Handy–Bessis bounds for a superconducting island with Josephson energy −12 cos φ + 1.2 cos 3φ − 3 cos 4φ

A superconducting island has H = 4n² + V in units of its charging energy e²/2C, with V = −12 cos φ + 1.2 cos 3φ − 3 cos 4φ. The phase φ has period 2π, and n = −i d/dφ counts Cooper pairs, with no cut-off. Bound the lowest level, E₀.

Bounds, including derived ones, are rounded outwards (lower ones down, upper ones up). Widths come from the printed numbers.

The lowest state has no node, so cₜ = ∫ψ cos tφ dφ are the moments of a positive measure. For a test function h, (H − E)h = R with
  R = −4h″ + (−12 cos φ + 1.2 cos 3φ − 3 cos 4φ − E)h.
At E = E₀, ∫Rψ dφ = 0. Taking h = cos tφ gives
  −1.5cₜ₊₄ + 0.6cₜ₊₃ − 6cₜ₊₁ + [4t² − E]cₜ − 6cₜ₋₁ + 0.6cₜ₋₃ − 1.5cₜ₋₄ = 0
With c₀ = 1, in terms of E, c₁, c₂ and c₃,
  c₄ = (−5E − 60c₁ + 6c₃)/15
  c₅ = (−300 − 10E + 80c₁ − 50Ec₁ − 270c₂ − 63c₃)/75
  c₆ = (−600 − 20E − 1190c₁ − 100Ec₁ + 3085c₂ − 250Ec₂ − 1626c₃)/375
  c₇ = (−450 + 2460E + 25745c₁ − 200Ec₁ − 1330c₂ − 500Ec₂ + 38748c₃ − 1250Ec₃)/1875
  c₈ = (419175 − 370240E + 6250E² − 4754280c₁ + 148800Ec₁ + 397020c₂ − 3000Ec₂ + 694488c₃ − 15000Ec₃)/28125

Their Toeplitz matrix must be positive. Where that fails, some h has R > 0, which the integral above forbids at E₀. At E = −11,
  h = 5 + 3 cos φ + cos 2φ
  h″ = −3 cos φ − 4 cos 2φ
  R = 37 − 20.4 cos φ + 9.3 cos 2φ − 4.5 cos 3φ − 13.2 cos 4φ − 3.9 cos 5φ − 1.5 cos 6φ
R is positive, with minimum 2.8 at φ = 0. As h > 0 too, the local energy E + R/h exceeds E, and E₀ > −11 (Barta).
At E = −7.43,
  h = 248.8 + 290 cos φ + 80 cos 2φ + 14 cos 3φ + 10 cos 4φ + 4 cos 5φ + cos 6φ
  h″ = −290 cos φ − 320 cos 2φ − 126 cos 3φ − 160 cos 4φ − 100 cos 5φ − 36 cos 6φ
  R = 101.984 − 123.9 cos φ + 105.3 cos 2φ − 67.82 cos 3φ + 33.9 cos 4φ − 23.28 cos 5φ + 15.83 cos 6φ − 21 cos 7φ − 12.6 cos 8φ − 5.4 cos 9φ − 1.5 cos 10φ
R is positive, with minimum 1.5 at φ = 0. Also h > 0, so E₀ > −7.43.
At E = −3,
  h = −10 − 20 cos φ − cos 2φ
  h″ = 20 cos φ + 4 cos 2φ
  R = 90 − 14.6 cos φ + 90.5 cos 2φ + 24 cos 3φ + 18 cos 4φ + 29.4 cos 5φ + 1.5 cos 6φ
R is positive, with minimum 10 at φ ≈ ±1.74. Here h changes sign at φ ≈ ±2.06. Kept only where h < 0, so that hR < 0, the test function is a trial state of energy below E, so E₀ < −3.
At E = −7.24,
  h = −242 − 304 cos φ − 78 cos 2φ − 15.5 cos 3φ − 10 cos 4φ − 4 cos 5φ − cos 6φ
  h″ = 304 cos φ + 312 cos 2φ + 139.5 cos 3φ + 160 cos 4φ + 100 cos 5φ + 36 cos 6φ
  R = 77.62 − 68.51 cos φ + 37.98 cos 2φ + 22.78 cos 3φ − 51.8 cos 4φ + 46.24 cos 5φ − 19.54 cos 6φ + 23.25 cos 7φ + 12.6 cos 8φ + 5.4 cos 9φ + 1.5 cos 10φ
R is positive, with minimum 5.4 at φ ≈ ±0.414. Here h < 0, so the local energy E + R/h is below E, and E₀ < −7.24.
The table has the best bounds found as more moments are used, each with an exactly checked h. Diagonalization guides the search for E. The interval's width is relative to the first excitation energy, E₁ − E₀ ≈ 8.60.

moments up to | largest parity block | E₀ | width | seconds
harmonic 4 | 3 | [−13.9, 12.8] | 3.1 | 0.03
harmonic 6 | 4 | [−10.0, −4.5] | 0.64 | 0.03
harmonic 8 | 5 | [−8.1, −6.2] | 0.22 | 0.05
harmonic 10 | 6 | [−7.40, −7.26] | 0.016 | 0.06
harmonic 12 | 7 | [−7.347, −7.324] | 0.0027 | 0.06
harmonic 14 | 8 | [−7.33577, −7.33500] | 9.0×10⁻⁵ | 0.07
harmonic 16 | 9 | [−7.335426, −7.335336] | 1.0×10⁻⁵ | 0.1
harmonic 20 | 11 | [−7.33538107, −7.33538088] | 2.2×10⁻⁸ | 0.2

E₀ is concave in the coefficient of cos φ in V, with slope ⟨cos φ⟩. The same method gives E₀ ≥ −7.8929837 at −12.7 and E₀ ≥ −6.7826414 at −11.3. The chords to E₀ ≤ −7.33538088 at −12 put ⟨cos φ⟩ in [0.7896, 0.7966], and diagonalization gives 0.7932.

Let E* be the lowest level for V = −6 cos φ + 1.2 cos 3φ − 3 cos 4φ. With test functions h,
  R = −4h″ + (−6 cos φ + 1.2 cos 3φ − 3 cos 4φ − E)h
  −1.5cₜ₊₄ + 0.6cₜ₊₃ − 3cₜ₊₁ + [4t² − E]cₜ − 3cₜ₋₁ + 0.6cₜ₋₃ − 1.5cₜ₋₄ = 0
  c₄ = (−5E − 30c₁ + 6c₃)/15
  c₅ = (−150 − 10E + 140c₁ − 50Ec₁ − 120c₂ − 63c₃)/75
  c₆ = (−300 − 20E − 320c₁ − 100Ec₁ + 3385c₂ − 250Ec₂ − 876c₃)/375
At E = −2.9,
  h = 730 + 665 cos φ + 96 cos 2φ + 12 cos 3φ + 28 cos 4φ + 10 cos 5φ + cos 6φ
  h″ = −665 cos φ − 384 cos 2φ − 108 cos 3φ − 448 cos 4φ − 250 cos 5φ − 36 cos 6φ
  R = 87.2 − 38.1 cos φ + 42.9 cos 2φ − 26.1 cos 3φ + 16.2 cos 4φ + 2.1 cos 5φ − 19.9 cos 6φ − 4.2 cos 7φ − 36 cos 8φ − 14.4 cos 9φ − 1.5 cos 10φ
R is positive, with minimum 8.2 at φ = 0. Also h > 0, so E* > −2.9.
At E = −2.77,
  h = −705 − 660 cos φ − 93 cos 2φ − 13 cos 3φ − 27 cos 4φ − 10 cos 5φ − cos 6φ
  h″ = 660 cos φ + 372 cos 2φ + 117 cos 3φ + 432 cos 4φ + 250 cos 5φ + 36 cos 6φ
  R = 59.85 + 3.3 cos φ + 12.39 cos 2φ − 0.61 cos 3φ − 14.79 cos 4φ − 9.5 cos 5φ + 14.93 cos 6φ + 6.3 cos 7φ + 34.5 cos 8φ + 14.4 cos 9φ + 1.5 cos 10φ
R is positive, with minimum 9.3 at φ ≈ ±0.376. Here h < 0, so the local energy E + R/h is below E, and E* < −2.77.
Moments up to harmonic 20 put E* in [−2.83075767, −2.83075743], and E* − E₀ in [4.50462321, 4.50462364].